One biased qubit and three modes with rotating-wave, transverse and anisotropic coupling

With Pauli matrices X, Y, Z and untruncated oscillators a, b and c, in units of a's quantum,
H = 0.1X + a†a + 0.5b†b + 2c†c + [(0.4X − 0.4iY)a† + h.c.] + 0.8X(b + b†) + [(X − 0.5iY)c† + h.c.].
Bound the ground energy E from below, by sums of squares and by constraints on the ground state's moments.

Bounds are rounded outwards (lower ones down, upper ones up). Gaps and percentages come from the printed numbers, unless stated otherwise.

H is real. A Ritz state with up to 16 quanta gives E ≤ −2.09549381, which is S ≈ 2.00 below the uncoupled level at −0.100. Dropping the squares A†A with A = 0.4X − 0.4iY + a, 0.5A†A with A = 1.6X + b and 2A†A with A = 0.5X − 0.25iY + c leaves −2.225 + 0.1X − 0.82Z, so E ≥ −3.0511, a gap of 0.48 S.

Any other squares A†A may be dropped too, if what remains acts on the qubit alone. Letting A combine a, a†, b, b†, c, c† and qubit operators of the same symmetry gives −2.3948, closing 69% of that gap. Further terms in A, the best pair first, with the runners-up in brackets:
Zb and Zb†: −2.1614, 93% closed (in their place, the pair with Zc would reach about −2.2382 and that with Za −2.2586).
iYb and iYb†: −2.1301, 96% closed (in their place, the pair with Za would reach about −2.1497 and that with Zc −2.1498).
Zc and Zc†: −2.1240, 97% closed (in their place, the pair with Za would reach about −2.1247 and that with Xb −2.1297).
Za and Za†: −2.1183, 98% closed (in their place, the pair with iYc would reach about −2.1197 and that with Xb −2.1233).

Pruned and rounded, such a certificate is H = R + Σ Qᵢⱼvᵢ†vⱼ, with Q positive semidefinite and given by its lower triangle:
v = (X, iY, a, a†, c, c†, iYb, iYb†, Zb, Zb†),
Q = [0.677; 0, 1.304; 0.341, −0.227, 0.965; 0.059, 0.173, 0, 0.035; 0.949, −0.304, −0.037, 0.016, 1.957; 0.051, 0.196, −0.016, 0.037, 0, 0.043; −0.021, −0.168, 0.032, −0.032, 0.036, −0.036, 0.034; 0.021, 0.168, −0.032, 0.032, −0.036, 0.036, −0.033, 0.034; 0.021, 0.597, −0.045, 0.062, −0.053, 0.067, −0.05, 0.05, 0.348; 0.021, 0.203, −0.062, 0.045, −0.067, 0.053, −0.05, 0.05, 0.033, 0.084].
Expanding reproduces H's terms with oscillators, for example:
Xa: 0.341 + 0.059 = 0.4
iYa: 0.227 + 0.173 = 0.4
Xb: 0.597 + 0.203 = 0.8
Xc: 0.949 + 0.051 = 1
iYc: 0.304 + 0.196 = 0.5
a†a: 0.965 + 0.035 = 1
b†b: 0.034 + 0.034 + 0.348 + 0.084 = 0.5
c†c: 1.957 + 0.043 = 2
b: −0.168 + 0.168 = 0
iYb: −0.021 + 0.021 = 0
What remains is R = −2.177, so E ≥ −2.177. This short version closes 91% of the first gap.

Allowing every A that is linear in the oscillators is the same as minimizing ⟨H⟩ over moments of degree 2 with all ⟨A†A⟩ ≥ 0, and gives −2.1139. An eigenstate also has ⟨[H, O]⟩ = 0, which that optimum violates. Of the most violated cases, these four gain most, with shares from unrounded bounds:
[H, Xb] = −0.8 − 0.5Xb + 0.8(Zab − Za†b) + Zbc − Zc†b has the mean 0.11. Imposed alone, it closes 42% of what is left.
[H, Xc] = −1 − 0.5Z − 2Xc + 0.8(Zac − Za†c) + Zc² − Zc†c has the mean 0.077. Imposed alone, it closes 9.7% of what is left.
[H, Zb] = −0.8iY − 0.2iYb − 0.5Zb − 0.8(Xab − Xa†b) − 0.8i(Yab + Ya†b) − 1.6i(Yb² + Yb†b) − Xbc + Xc†b − 2i(Ybc + Yc†b) has the mean −0.12. Imposed alone, it closes 8.5% of what is left.
[H, Xa] = −0.4 − 0.4Z − Xa + 0.8(Za² − Za†a) + Zac − Zc†a has the mean 0.057. Imposed alone, it closes 7.4% of what is left.
A ground state has ⟨O†[H, O]⟩ ≥ 0 as well, since O cannot lower its energy. The cases that limit the fourth moments are
O = a²: ⟨0.8Xa†²a − 0.8iYa†²a + 2a†²a²⟩ ≤ 0.
O = ab: ⟨0.8Xa†b†a + 0.4Xa†b†b − 0.4iYa†b†b + 1.5a†b†ab⟩ ≤ 0.
O = ac: ⟨Xa†c†a − 0.5iYa†c†a + 0.4Xa†c†c − 0.4iYa†c†c + 3a†c†ac⟩ ≤ 0.
O = b²: ⟨1.6Xb†²b + b†²b²⟩ ≤ 0.
O = bc: ⟨Xb†c†b − 0.5iYb†c†b + 0.8Xb†c†c + 2.5b†c†bc⟩ ≤ 0.
O = c²: ⟨2Xc†²c − iYc†²c + 4c†²c²⟩ ≤ 0.

In the table O runs over the products whose commutator fits the degree, and ⟨Oᵢ†[H, Oⱼ]⟩ is a positive matrix.
constraints | moments | lower bound | gap/S | time
degree 2: squares | 59 | −2.1139 | 0.0092 | 10 ms
and [H, O] | 59 | −2.0987 | 0.0016 | 20 ms
and O†[H, O] | 59 | −2.0987 | 0.0016 | 30 ms
degree 4: squares alone | 429 | −2.1139 | 0.0092 | 0.4 s
and O†[H, O] for O = a², ab, ac, b², bc, c² | 429 | −2.0977 | 0.0011 | 0.3 s
and [H, O] | 429 | −2.09578 | 1.4e-4 | 0.5 s
and O†[H, O] | 429 | −2.09549479 | 4.9e-7 | 0.7 s
Squares of degree 4 alone gain nothing, as their quartic terms cannot cancel. The solver's residuals are bounded with the ground state's ‖aᵏψ‖ ≤ 0.8ᵏ, ‖bᵏψ‖ ≤ 1.6ᵏ and ‖cᵏψ‖ ≤ 0.75ᵏ, which follow from taking those powers for O. Maximizing ⟨H⟩ under the last row's constraints gives E ≤ −1.91 with no trial state.

With ⟨H⟩ held below the Ritz bound, the sixth row encloses these moments of the equal mixture of ground states:
moment | first row's optimum (uncertified) | proved
⟨X⟩ | −0.766 | [−0.980, −0.972]
⟨Xa⟩ | −0.401 | [−0.3923, −0.3918]
⟨iYa⟩ | −0.078 | [−0.0590, −0.0584]
⟨Xb⟩ | −1.518 | [−1.545, −1.540]
⟨Xc⟩ | −0.499 | [−0.4914, −0.4911]
⟨iYc⟩ | −0.086 | [−0.0681, −0.0674]
⟨a²⟩ | 0.129 | [0.1331, 0.1335]
⟨a†a⟩ | 0.167 | [0.1584, 0.1590]
⟨b†b⟩ | 2.368 | [2.45, 2.47]